Quantum Max Cut on a 3-regular triangle-free graph with 10 vertices and 15 edges

On 10 qubits, hᵢⱼ = (1 − SWAPᵢⱼ)/2 projects on a singlet. Bound the top eigenvalue λ of Σ hᵢⱼ over the 15 edges 1–2, 1–4, 1–10, 2–3, 2–7, 3–4, 3–9, 4–5, 5–6, 5–8, 6–7, 6–10, 7–8, 8–9, 9–10.

Bounds are rounded outwards (lower ones down, upper ones up). Percentages come from the printed bounds, and the share of λ that the matching achieves is rounded down.

Any state's score bounds λ from below. A maximum cut, {1,3,5,7,10} | {2,4,6,8,9}, misses 1–10, 8–9, and scores 13/2 as a product state. Singlets on the matching 1–10, 2–7, 3–4, 5–6, 8–9 leave 1/4 on the other edges, and score 5 + 10/4 = 7.5.

From above, a star of d edges has Σh ≤ (d+1)/2, so the positive parts of 2⟨h⟩ − 1 form a fractional matching. Its dual, yᵢ + yⱼ ≥ 1 with y = 1/2 on every vertex, gives λ ≤ (15 + 5)/2 = 10.

Squares of Hermitian operators are nonnegative, and expand by h² = h and {hᵢⱼ, hᵢₖ} = (hᵢⱼ + hᵢₖ − hⱼₖ)/2. Images are under the 8 symmetries generated by (2 4)(5 7), (1 3)(6 8)(9 10) and (1 6)(2 5)(3 8)(4 7).
  (2 − (h₁,₂ + h₁,₄ + h₁,₁₀))² = 4 − 2(h₁,₂ + h₁,₄ + h₁,₁₀) − 0.5(h₂,₄ + h₂,₁₀ + h₄,₁₀), weight 1, 4 images
  (2 − (h₁,₂ + h₂,₃ + h₂,₇))² = 4 − 2(h₁,₂ + h₂,₃ + h₂,₇) − 0.5(h₁,₃ + h₁,₇ + h₃,₇), weight 1, 4 images
  (2 − (h₁,₁₀ + h₆,₁₀ + h₉,₁₀))² = 4 − 2(h₁,₁₀ + h₆,₁₀ + h₉,₁₀) − 0.5(h₁,₆ + h₁,₉ + h₆,₉), weight 1, 2 images
The weighted sum is ≥ 0, with constant 4×4 + 4×4 + 2×4 = 40. Dropping non-edges, each coefficient of −h should reach 4:
  8 edges like 1–2: 2×2 = 4
  1–10, 3–9, 6–10, 8–9: 2×2 = 4
  2–7, 4–5: 2×2 = 4
  9–10: 2×2 = 4
So λ ≤ 40/4 = 10.

Diagonalization certifies 8.94358 ≤ λ ≤ 8.94359. Measured from the lower end, the stars are 12% off and these squares 12%. At level k of a hierarchy, a semidefinite program finds the best sum of squares of degree-k polynomials in Paulis or swaps:
  Pauli level 1 (12 moments): λ ≤ 12.7083, 42% off
  swap level 1 (121 moments, 0.1 s): λ ≤ 9.2097, 3.0% off
  Pauli level 2 (121 moments, 0.2 s): λ ≤ 9.0118, 0.76% off
  swap level 1 plus products of two edges (394 moments, 0.7 s): λ ≤ 8.94359, <0.001% off

Uncertified ⟨h⟩ at swap level 1 (in brackets, the top eigenstate), for one edge of each symmetry class: 0.64 (0.68) on 1–2, 0.57 (0.38) on 1–10, 0.59 (0.53) on 2–7, 0.64 (0.90) on 9–10.

Total spin 5 scores 0. For each lower total spin S, the top eigenvalue, and its bound from swap level 1 with ⟨hS²⟩ = S(S+1)⟨h⟩ imposed:
  S = 4, irrep [9,1], dimension 10 − 1 = 9: x/2 ≈ 2.781, where x² − 7x + 8 = 0; bound 2.892
  S = 3, irrep [8,2], dimension 45 − 10 = 35: 5.201; bound 5.528
  S = 2, irrep [7,3], dimension 120 − 45 = 75: 7.087; bound 7.469
  S = 1, irrep [6,4], dimension 210 − 120 = 90: 8.310; bound 8.716
  S = 0, irrep [5,5], dimension 252 − 210 = 42: 8.944; bound 9.168
Only S = 0 has a bound reaching λ.

By the printed squares alone, the matching achieves 7.5/10 ≥ 75.0% of λ.